BH₂⁶⁺ as a scalene triangle: a lower bound from the local energy of a combination of Slater functions

An electron moves around these fixed nuclei, with positions (x, y, z) in bohr:
  1: charge 5 at (0, −0.01, 0)
  2: charge 1 at (0.31, 0.39, 0)
  3: charge 1 at (−0.52, 0.34, 0)
E is the ground-state energy. In atomic units, without the constant repulsion between the nuclei, H = −∇²/2 + V, where V is the sum over the nuclei of −(charge)/(distance from the nucleus). Write Δ for ∇².
A variational calculation with many Gaussians gives E ≈ −16.076 (computed). The task is to prove a lower bound without a basis set.

Terms that are alike share a coefficient, and are written as sums:
  Σ is over all the nuclei
  Σ_A is over nucleus 1
  Σ_B is over nucleus 2
  Σ_K is over the pair (1, 2), 0.51 apart
  Σ_L is over the pair (1, 3), 0.63 apart
  Σ_M is over the pair (2, 3), 0.83 apart
  Σ_T is over the triple (1, 2, 3)
Inside a sum, a, b and d are the electron's distances from the first, second and third nucleus. So |∇a| = 1 and Δa = 2/a, and c = ∇a·∇b is the cosine of the angle between the directions to the two nuclei. Also r² = x² + y² + z².

For a positive function P, which may have cusps but no kink across a surface, the local energy of φ = P is
  W = Hφ/φ = V − ΔP/(2P).
For any state ψ, integration by parts gives ⟨ψ|H − W|ψ⟩ = ∫|∇ψ − ψ∇φ/φ|²/2 ≥ 0, so E ≥ inf W (Barta's inequality). If P is a linear combination of fixed functions, W ≥ a given bound is one linear constraint on the coefficients for each point, so the best bound comes from linear programs, and needs no integrals. Only a few constraints are active. Adding a multiple of f to P changes W at the rate ((V − W)f − Δf/2)/P. The sum of these rates, weighted by the active constraints' Lagrange multipliers, is the rate at which the best bound starts to change, so it gives the coefficient's sign. The exception is an f that outgrows P far away, as a negative coefficient would then make P negative. Limits are for ε → 0⁺. Where W diverges, the constraint is that its leading coefficient is not negative, and the rates are those of that coefficient. The rates use the printed coefficients. Multipliers and optimized values are only computed. The multipliers add up to 1, apart from those where W diverges, and negligible ones are left out. “Proved” means that P > 0 and W ≥ the bound were verified for all configurations by interval arithmetic on boxes, with 1/r as a coordinate far away, and with each pole bounded through its coefficient. Proved bounds are rounded down, and the gaps and their percentages come from the bounds and E as printed.

Far away, W tends to −k²/2 if P falls off as exp(−kr), so the bound can only approach E if k ≤ √(−2E) ≈ 5.67. Start with equal orbitals on all the nuclei, P = Σ(exp(−4.8a)). At a nucleus, W has a pole with coefficient 4.8/P minus the charge. For one nucleus of each kind:
  nucleus 1: P ≈ 1.137, coefficient −0.778
  nucleus 2: P ≈ 1.107, coefficient 3.336
  nucleus 3: P ≈ 1.068, coefficient 3.494
A negative pole leaves W unbounded below, so this gives no bound.

Each new term comes from a scan of simple ones, with exponents and constants sized from the variational calculation. Every candidate in turn is added, with all the coefficients roughly optimized, and is set aside if that fails or makes them very large. One of the rest is picked by how close its bound comes to the computed E, with a penalty for a long formula. The other candidates shown are sampled afterwards, favouring those that gain, but leaving out any that beat it or nearly tie. Pairs of the candidates shown are tried too, though some may be skipped. A pair is kept only if it looks clearly better than those tried that include the term picked and have no tiny coefficient. The search also tries dropping a term that it added earlier. These tries are reported only when they are adopted.

Round 1. About 130 candidates are tried for a term βf, including these:
  f = Σ_K((a² − b²) exp(−15a)), Δf = Σ_K((−90a + 30b²/a + 225a² − 225b² + 60bc) exp(−15a)).
  f = Σ_L(exp(−4.8b)/(0.3 + a)), Δf = Σ_L((−9.6/(b(0.3 + a)) + 23.04/(0.3 + a) − 2/(a(0.3 + a)²) + 9.6c/(0.3 + a)² + 2/(0.3 + a)³) exp(−4.8b)).
  f = Σ_A(exp(−6a)), Δf = Σ_A((36 − 12/a) exp(−6a)).
  f = Σ_A(exp(−4.8a)/(1 + a)), Δf = Σ_A((−9.6/(a(1 + a)) + 23.04/(1 + a) − 2/(a(1 + a)²) + 9.6/(1 + a)² + 2/(1 + a)³) exp(−4.8a)).
  f = Σ_B(a exp(−6a)), Δf = Σ_B((2/a − 24 + 36a) exp(−6a)).
With all the coefficients optimized again:
  f | best β | bound
  Σ_K((a² − b²) exp(−15a)) | −0.79 | −31.2
  Σ_L(exp(−4.8b)/(0.3 + a)) | no bound
  Σ_A(exp(−6a)) | 5.4 | −19.4
  Σ_A(exp(−4.8a)/(1 + a)) | 7.7 | −18.9
  Σ_B(a exp(−6a)) | no bound
Keep Σ_A(exp(−4.8a)/(1 + a)), so that P = Σ(exp(−4.8a)) + β Σ_A(exp(−4.8a)/(1 + a)).
With β = 8, E ≥ −19 is proved, which leaves a gap of 2.9 to the computed E.
At the optimum, the active constraint is:
  (1) (0.09, 0.23, 0), 0.26 from nucleus 1: multiplier 1

Round 2. About 130 candidates are tried for a term γf, including these:
  f = exp(−6√(0.05 + r²)), Δf = (36r²/(0.05 + r²) + 6r²/((0.05 + r²)√(0.05 + r²)) − 18/√(0.05 + r²)) exp(−6√(0.05 + r²)).
  f = Σ_L(exp(−4.8b)/(0.3 + a)).
  f = exp(−4.8√(0.05 + r²)), Δf = (23.04r²/(0.05 + r²) + 4.8r²/((0.05 + r²)√(0.05 + r²)) − 14.4/√(0.05 + r²)) exp(−4.8√(0.05 + r²)).
  f = Σ_L(exp(−4.8b)/(1 + a)), Δf = Σ_L((−9.6/(b(1 + a)) + 23.04/(1 + a) − 2/(a(1 + a)²) + 9.6c/(1 + a)² + 2/(1 + a)³) exp(−4.8b)).
With all the coefficients optimized again:
  f | rate at (1) | best γ | bound
  exp(−6√(0.05 + r²)) | 0.35 | 4.0 | −17.94
  Σ_L(exp(−4.8b)/(0.3 + a)) | −0.27 | −0.12 | −18.91
  exp(−4.8√(0.05 + r²)) | 0.45 | 3.4 | −17.90
  Σ_L(exp(−4.8b)/(1 + a)) | −0.13 | −0.41 | −18.89
Keep exp(−4.8√(0.05 + r²)), so that P = Σ(exp(−4.8a)) + β Σ_A(exp(−4.8a)/(1 + a)) + γ exp(−4.8√(0.05 + r²)).
With γ = 3 and β = 8, E ≥ −17.92 is proved, which leaves a gap of 1.8.

Round 3. So far k = 4.8. Try other values in P = Σ(exp(−ka)) + β Σ_A(exp(−ka)/(1 + a)) + γ exp(−k√(0.05 + r²)), optimizing the coefficients for each:
  k = 4: −18.24
  k = 4.5: −18.01
  k = 4.8: −17.90
  k = 4.9: −17.87
  k = 5.3: −17.97
  k = 5.6: −18.50
Keep k = 4.9, so that P = Σ(exp(−4.9a)) + β Σ_A(exp(−4.9a)/(1 + a)) + γ exp(−4.9√(0.05 + r²)).
With γ = 4 and β = 8.6, E ≥ −17.88 is proved, which leaves a gap of 1.8.
At the optimum, the active constraints are:
  (1) (0.13, 0.23, 0), 0.24 from nucleus 2: multiplier 0.94
  (2) (0, 0.02, 0), 0.030 from nucleus 1: multiplier 0.06

Round 4. About 130 candidates are tried for a term δf, including these:
  f = Σ_L((a² − b²) exp(−15a)), Δf = Σ_L((−90a + 30b²/a + 225a² − 225b² + 60bc) exp(−15a)).
  f = Σ_B(exp(−4.9a)/(0.3 + a)), Δf = Σ_B((−9.8/(a(0.3 + a)) + 24.01/(0.3 + a) − 2/(a(0.3 + a)²) + 9.8/(0.3 + a)² + 2/(0.3 + a)³) exp(−4.9a)).
  f = Σ_M((a² − b²) exp(−6a)), Δf = Σ_M((−36a + 12b²/a + 36a² − 36b² + 24bc) exp(−6a)).
  f = Σ_B(a exp(−4.9a)), Δf = Σ_B((2/a − 19.6 + 24.01a) exp(−4.9a)). It outgrows P far away, so δ ≥ 0.
  f = Σ_M(ab exp(−2.45a − 2.45b)), Δf = Σ_M((2a/b + 2b/a − 4.9a(2 + c) − 4.9b(2 + c) + 2c + 12.005ab(1 + c)) exp(−2.45a − 2.45b)). It outgrows P far away, so δ ≥ 0.
  f = Σ_T(exp(−1.7a − 1.7b − 1.7d)).
  f = Σ_K(exp(−3a − 3b)), Δf = Σ_K((−6/a − 6/b + 18 + 18c) exp(−3a − 3b)).
With all the coefficients optimized again:
  f | rates at (1), (2) | weighted sum | best δ | bound
  Σ_L((a² − b²) exp(−15a)) | 0.13, −5.1 | −0.18 | −0.27 | −17.85
  Σ_B(exp(−4.9a)/(0.3 + a)) | −0.47, −2.0 | −0.56 | −0.14 | −17.78
  Σ_M((a² − b²) exp(−6a)) | 0.57, 0.17 | 0.55 | 0.69 | −17.52
  Σ_B(a exp(−4.9a)) | 0.13, −0.71 | 0.080 | 2.9 | −17.67
  Σ_M(ab exp(−2.45a − 2.45b)) | −0.027, −0.31 | −0.044 | no gain (meaning under about 1% of what is left to gain)
  Σ_T(exp(−1.7a − 1.7b − 1.7d)) | 0.39, −1.4 | 0.28 | 72 | −16.94
  Σ_K(exp(−3a − 3b)) | 1.2, −1.1 | 1.1 | 0.30 | −17.61
Keep Σ_T(exp(−1.7a − 1.7b − 1.7d)), so that P = Σ(exp(−4.9a)) + β Σ_A(exp(−4.9a)/(1 + a)) + γ exp(−4.9√(0.05 + r²)) + δ Σ_T(exp(−1.7a − 1.7b − 1.7d)).
With δ = 70, γ = 30 and β = 120, E ≥ −16.97 is proved, which leaves a gap of 0.89.
At the optimum, the active constraint is:
  (1) (0.27, 0.12, 0), 0.27 from nucleus 2: multiplier 1

Round 5. About 120 candidates are tried for a term ηf, including these:
  f = Σ_K(exp(−2.45a − 2.45b)/(a + b)), Δf = Σ_K((−4.9/(a(a + b)) − 4.9/(b(a + b)) + 12.005(1 + c)/(a + b) − 2/(a(a + b)²) − 2/(b(a + b)²) + 9.8(1 + c)/(a + b)² + 4(1 + c)/(a + b)³) exp(−2.45a − 2.45b)).
  f = Σ_K(exp(−3.92a − 0.98b)), Δf = Σ_K((−7.84/a − 1.96/b + 0.9604(17 + 8c)) exp(−3.92a − 0.98b)).
  f = Σ_L(a exp(−4.9b)), Δf = Σ_L((2/a − 9.8a/b + 24.01a − 9.8c) exp(−4.9b)). It outgrows P far away, so η ≥ 0.
  f = Σ_L(exp(−2.45a − 4.9b)), Δf = Σ_L((−4.9/a − 9.8/b + 6.0025(5 + 4c)) exp(−2.45a − 4.9b)).
One more from the sample is left out, because its weighted sum of rates is unreliable.
With all the coefficients optimized again:
  f | rate at (1) | best η | bound
  Σ_K(exp(−2.45a − 2.45b)/(a + b)) | 0.20 | 3.2 | −16.62
  Σ_K(exp(−3.92a − 0.98b)) | 0.043 | 7.7 | −16.64
  Σ_L(a exp(−4.9b)) | −0.0015 | no gain
  Σ_L(exp(−2.45a − 4.9b)) | −0.0038 | −4.0 | −16.92
Keep Σ_K(exp(−2.45a − 2.45b)/(a + b)), so that P = Σ(exp(−4.9a)) + β Σ_A(exp(−4.9a)/(1 + a)) + γ exp(−4.9√(0.05 + r²)) + δ Σ_T(exp(−1.7a − 1.7b − 1.7d)) + η Σ_K(exp(−2.45a − 2.45b)/(a + b)).
With η = 3, δ = 26, γ = 24 and β = 75, E ≥ −16.63 is proved, which leaves a gap of 0.55.
At the optimum, the active constraints are:
  (1) (0.42, 0.1, 0), 0.31 from nucleus 2: multiplier 0.67
  (2) (−0.1, 0.04, 0), 0.11 from nucleus 1: multiplier 0.33

Round 6. About 120 candidates are tried for a term ζf, including these:
  f = Σ_K(b² exp(−4.9a)), Δf = Σ_K((6 − 9.8b²/a + 24.01b² − 19.6bc) exp(−4.9a)). It outgrows P far away, so ζ ≥ 0.
  f = Σ_M(exp(−2.45a − 2.45b)), Δf = Σ_M((−4.9/a − 4.9/b + 12.005(1 + c)) exp(−2.45a − 2.45b)).
  f = Σ_M(exp(−3a − 3b)), Δf = Σ_M((−6/a − 6/b + 18 + 18c) exp(−3a − 3b)).
  f = x² exp(−6√(0.05 + r²)), Δf = (2 + 36r²x²/(0.05 + r²) + 6r²x²/((0.05 + r²)√(0.05 + r²)) − 42x²/√(0.05 + r²)) exp(−6√(0.05 + r²)).
  f = Σ_K((a − b)² exp(−2.45a − 2.45b)), Δf = Σ_K((4(a − b)/a − 4.9(a − b)²/a − 4(a − b)/b − 4.9(a − b)²/b + 4(1 − c) + 12.005(1 + c)(a − b)²) exp(−2.45a − 2.45b)).
One more from the sample is left out, because its weighted sum of rates is unreliable.
With all the coefficients optimized again:
  f | rates at (1), (2) | weighted sum | best ζ | bound
  Σ_K(b² exp(−4.9a)) | −0.029, −0.011 | −0.023 | no gain
  Σ_M(exp(−2.45a − 2.45b)) | 0.0073, −0.040 | −0.0083 | −4.2 | −16.55
  Σ_M(exp(−3a − 3b)) | −0.0011, −0.022 | −0.0080 | −11 | −16.49
  x² exp(−6√(0.05 + r²)) | 0.017, −0.0023 | 0.011 | 24 | −16.50
  Σ_K((a − b)² exp(−2.45a − 2.45b)) | −0.021, 0.0092 | −0.011 | −3.8 | −16.60
Keep Σ_M(exp(−3a − 3b)), so that P = Σ(exp(−4.9a)) + β Σ_A(exp(−4.9a)/(1 + a)) + γ exp(−4.9√(0.05 + r²)) + δ Σ_T(exp(−1.7a − 1.7b − 1.7d)) + η Σ_K(exp(−2.45a − 2.45b)/(a + b)) + ζ Σ_M(exp(−3a − 3b)).
With ζ = −10, η = 1, δ = 16, γ = 9.9 and β = 32.6, E ≥ −16.51 is proved, which leaves a gap of 0.43.

In all, P = Σ(exp(−4.9a)) + 32.6 Σ_A(exp(−4.9a)/(1 + a)) + 9.9 exp(−4.9√(0.05 + r²)) + 16 Σ_T(exp(−1.7a − 1.7b − 1.7d)) + Σ_K(exp(−2.45a − 2.45b)/(a + b)) − 10 Σ_M(exp(−3a − 3b))
gives E ≥ −16.51. The gap is 2.7% of the binding energy, −E.